Electron capture from He⁺ (n = 2) into Al¹²⁺ (n = 9)

An electron in ℝ³ has H = −½Δ − 13/r_A − 2/r_B in atomic units, with A and B fixed R apart. In ξ = (r_A+r_B)/R and η = (r_B−r_A)/R, the level 9lπ of AlHe¹⁴⁺ has axial angular momentum m = 1, no node in ξ and 7 nodes in η, and 10mπ has one more in η (the names are those of the united atom). How close do their energies E come for 15 ≤ R ≤ 22?

Bounds are rounded outwards (lower ones down, upper ones up). Percentages and the tables' bounds on the gap come from the printed numbers.

A's n = 9 parabolic state with n₁ = 0, n₂ = 7 has E ≈ −169/162 − 2/R − 189/(13R²) − 102.6/R³, and B's n = 2 state with n₂ = 0 has E ≈ −1/2 − 13/R + 39/(2R³). To order 1/R these uncertified curves meet at 11/(44/81) = 20.3, and with all their terms at 18.1. Their combinations have 7 + 0 = 7 or 8 nodes in η.

With E = −2p²/R², 2r_Ar_B(H−E) is the sum of X = −∂(ξ²−1)∂ + 1/(ξ²−1) + p²(ξ²−1) − 15Rξ on ξ > 1 and Y = −∂(1−η²)∂ + 1/(1−η²) + p²(1−η²) − 11Rη on |η| < 1. Both levels use X's lowest eigenvalue α, with Y's eighth or ninth β. Those never coincide, so 9lπ and 10mπ can't cross. As α + β grows with p and vanishes at a level, the level is above a trial energy exactly when α + β > 0 there. On Laguerre and Legendre series, X and Y are diagonal plus a sum of squares. Dropping the squares beyond a cut gives exact floors under α and β, and zeroing the coefficients beyond it gives ceilings.
At R = 18 and p = 14.1, 9lπ has α ≤ −233.7 and β ≤ 232.8, so α + β ≤ −0.9, and 10mπ has α ≥ −233.8 and β ≥ 234.1, so α + β ≥ 0.3. In Y, 198.8(1−η²) − 198.0η crests at η = −0.50 with the value 248.1, 15.4 above 9lπ's β ≈ 232.7, so the electron has to tunnel from B to A.

At 18, cuts at N Laguerre and L Legendre terms give:
N | L | 9lπ | 10mπ | apart by at least | time
2 | 14 | [−3.67, −1.19] | [−3.27, −1.04] | overlap | 9 ms
2 | 16 | [−2.48, −1.22] | [−1.83, −1.11] | overlap | 10 ms
2 | 18 | [−1.68, −1.22] | [−1.55, −1.17] | overlap | 10 ms
3 | 20 | [−1.279, −1.230] | [−1.230, −1.211] | overlap | 10 ms
3 | 23 | [−1.2384, −1.2349] | [−1.2258, −1.2228] | 0.0091 | 10 ms
4 | 26 | [−1.2355, −1.2354] | [−1.2232, −1.2231] | 0.0122 | 10 ms

From 15 to 22 the two trade places. The last column has each one's probability (uncertified) of being on B's side of the crest in Y's potential.
R | 9lπ | 10mπ | gap ≤ | on B
15 | [−1.382, −1.381] | [−1.293, −1.292] | 0.090 | 0.86, 0.16
17 | [−1.276, −1.275] | [−1.247, −1.246] | 0.030 | 0.82, 0.17
17.6 | [−1.250, −1.249] | [−1.234, −1.233] | 0.017 | 0.67, 0.33
18 | [−1.23541, −1.23540] | [−1.22315, −1.22314] | 0.0123 | 0.35, 0.64
18.4 | [−1.226, −1.225] | [−1.210, −1.209] | 0.017 | 0.10, 0.90
19 | [−1.215, −1.214] | [−1.189, −1.188] | 0.027 | 0.02, 0.98
22 | [−1.179, −1.178] | [−1.093, −1.092] | 0.087 | <0.01, >0.99

A table says nothing between its rows, but the product RE falls as R grows, by the virial theorem. So on a stretch [x, y] the gap is at least (y × 10mπ's floor at y − x × 9lπ's ceiling at x)/y. For instance,
on [20.6, 22], (20.6×1.193 − 22×1.093)/22 ≥ 0.0240;
on [19.7, 20.6], (19.7×1.204 − 20.6×1.134)/20.6 ≥ 0.0173;
on [19.13, 19.7], (19.13×1.212 − 19.7×1.164)/19.7 ≥ 0.0129;
on [18.1, 18.21], (18.1×1.2325 − 18.21×1.2165)/18.21 ≥ 0.00855;
on [18, 18.1], (18×1.2354 − 18.1×1.2201)/18.1 ≥ 0.00847;
on [17.9, 18], (17.9×1.2385 − 18×1.2232)/18 ≥ 0.00841;
on [17.78, 17.9], (17.78×1.2426 − 17.9×1.2261)/17.9 ≥ 0.00816;
on [15.62, 16.55], (15.62×1.346 − 16.55×1.257)/16.55 ≥ 0.0133;
on [15, 15.62], (15×1.381 − 15.62×1.278)/15.62 ≥ 0.0481.
17 stretches prove a gap of at least 0.00700, 41 stretches (0.8 s) prove 0.0115, and 83 stretches (1.8 s) prove 0.0121. So the least gap is in [0.0121, 0.0123], which fixes it to 1.7%; its top end is 2.5% of He⁺'s n = 2 binding energy.

The slopes of the two series differ by 11/R² − 29.1/R³ − 366/R⁴ = 0.0255 at R = 18.0. With that, Landau–Zener theory (no bound) gives even odds of capture in one passage at the radial speed π(0.0123)²/(2 ln 2 × 0.0255) = 0.013.